Li²⁺ in a spherical cavity with a screening cloud: local-energy bounds

In atomic units, H = −½∇² − 3/r + 4.5 − 1.5r² acts in the 3D continuum region r < 1, with ψ = 0 at r = 1. The terms after the first two are the potential of a uniform cloud of charge −3 that fills the ball. Bound E, the lowest level with ℓ = 1, from both sides. Levels are counted within that sector.

Bounds, including intermediate ones, are rounded outwards (lower ones down, upper ones up). Gaps and shortfalls come from the printed numbers.

The terms 4.5 − 1.5r² are at least 3. Removing the wall at r = 1 lowers every level, to the Coulomb level n = 1 + 1 = 2, so E ≥ −3²/(2·2²) + 3 = 1.875. A share 0.33 of the kinetic energy holds −3/r above its level n = 2, −1.125/0.33. The other 0.67 sees the empty cavity, whose lowest level exceeds 10.09, so E ≥ 0.67·10.09 − 1.125/0.33 + 3 ≥ 6.351. The tangent 3/r ≤ (5/8)/r² + 18/5 turns the empty cavity's Bessel order 3/2 into 1. That function's first positive zero exceeds 3.831, so E ≥ 3.831²/2 − 18/5 + 3 ≥ 6.738.

Put r = x and write the radial function as r f(x). On 0 < x < 1,
  Hf = [−x f″ − 4f′ − (6 − 9x + 3x³)f]/(2x).
The boundary condition is f(1) = 0. If f > 0 inside, E lies between the extremes of the local energy e = Hf/f (Barta). For e to stay finite, f needs f′(0) = −(3/2)f(0) (the cusp) and f″(1) = −4f′(1).

For f = a₀ + a₁x + a₂x² + a₃x³ that means 3a₀ + 2a₁ = 0, a₀ + a₁ + a₂ + a₃ = 0 and 2a₁ + 5a₂ + 9a₃ = 0, so f = 8 − 12x + 3x² + x³ = (1 − x)(8 − 4x − x²). Then e = (114 − 30x − 33x² + 12x³ + 3x⁴)/(16 − 8x − 2x²), which is least at x = 0 and greatest at x = 1, so 7.125 ≤ E ≤ 11.

Degree 4 allows:
  f = (1 − x)(6 − 3x − 2x² + x³) = 6 − 9x + x² + 3x³ − x⁴,
  f′ = −9 + 2x + 9x² − 4x³,
  f″ = 2 + 18x − 12x²,
  2x·Hf = 98x − 141x² + x³ + 60x⁴ − 12x⁵ − 9x⁶ + 3x⁷,
  e = (98 − 43x − 42x² + 18x³ + 6x⁴ − 3x⁵)/(12 − 6x − 4x² + 2x³).
Expand both polynomials in x^j(1 − x)^(5 − j):
j | numerator | denominator | ratio
0 | 98 | 12 | 8.167
1 | 447 | 54 | 8.278
2 | 766 | 92 | 8.326
3 | 614 | 74 | 8.297
4 | 234 | 28 | 8.357
5 | 34 | 4 | 8.500
The denominators are positive, so f has no other zero and e is a weighted mean of the ratios. Rows 0 and 5, rounded outwards, prove 8.166 ≤ E ≤ 8.500.

Degree 9 does better:
  f = (1 − x)(8158 − 4079x − 2969x² + 1854x³ − 353x⁴ − 36x⁵ + 198x⁶ − 83x⁷ + 6x⁸) = 8158 − 12237x + 1110x² + 4823x³ − 2207x⁴ + 317x⁵ + 234x⁶ − 281x⁷ + 89x⁸ − 6x⁹,
  f′ = −12237 + 2220x + 14469x² − 8828x³ + 1585x⁴ + 1404x⁵ − 1967x⁶ + 712x⁷ − 54x⁸,
  f″ = 2220 + 28938x − 26484x² + 6340x³ + 7020x⁴ − 11802x⁵ + 4984x⁶ − 432x⁷,
  2x·Hf = 135744x − 203607x² + 18374x³ + 80680x⁴ − 37731x⁵ + 6650x⁶ + 2581x⁷ − 3366x⁸ + 135x⁹ + 789x¹⁰ − 267x¹¹ + 18x¹²,
  e = (135744 − 67863x − 49489x² + 31191x³ − 6540x⁴ + 110x⁵ + 2691x⁶ − 675x⁷ − 540x⁸ + 249x⁹ − 18x¹⁰)/(16316 − 8158x − 5938x² + 3708x³ − 706x⁴ − 72x⁵ + 396x⁶ − 166x⁷ + 12x⁸).
Expand both polynomials in x^j(1 − x)^(10 − j):
j | numerator | denominator | ratio
0 | 135744 | 16316 | 8.319686
1 | 1289577 | 155002 | 8.319744
2 | 5448224 | 654860 | 8.319677
3 | 13481491 | 1620436 | 8.319669
4 | 21631853 | 2600074 | 8.319707
5 | 23501247 | 2824756 | 8.319744
6 | 17488098 | 2102018 | 8.319671
7 | 8789478 | 1056478 | 8.319603
8 | 2851312 | 342716 | 8.319752
9 | 538316 | 64704 | 8.319671
10 | 44860 | 5392 | 8.319733
Rows 7 and 8 prove 8.319603 ≤ E ≤ 8.319752. Subdivision sharpens that to 8.319681 ≤ E ≤ 8.319733, with e least near x = 0.71.

The next level in the sector is Δ ≈ 18.3 higher. Polynomials fitted to flatten e about a numerical solution's energy, checked exactly, give:
degree | lower | upper | gap/Δ | seconds
5 | 8.300 | 8.338 | 0.0021 | 0.008
7 | 8.3187 | 8.3207 | 1.1e-4 | 0.01
9 | 8.3196867 | 8.3196945 | 4.3e-7 | 0.02

At E ≈ 8.320 the eigenfunction's series begins 1 − 1.5x + 0.136x² + 0.591x³ − 0.271x⁴ + 0.0402x⁵, and f/8158 begins 1 − 1.5x + 0.136x² + 0.591x³ − 0.271x⁴ + 0.0389x⁵. The printed f of degree 9 has ⟨r⟩ ≈ 0.5632, against 0.5632 for the eigenfunction (both uncertified). Its bounds are 2.8e-6 Δ apart, while its mean energy agrees with E to 1e-8 Δ. The comparison bounds fall short of the best upper bound by 0.35 Δ (free atom), 0.11 Δ (shared kinetic energy) and 0.086 Δ (inverse-square tangent).

The sector's lowest level of H + g/r is concave in g, with slope ⟨1/r⟩. Local-energy bounds put it above 8.51759 at g = 0.1, above 8.12118 at g = −0.1 and below 8.31970 at g = 0. The two chords give 1.9789 ≤ ⟨1/r⟩ ≤ 1.9852.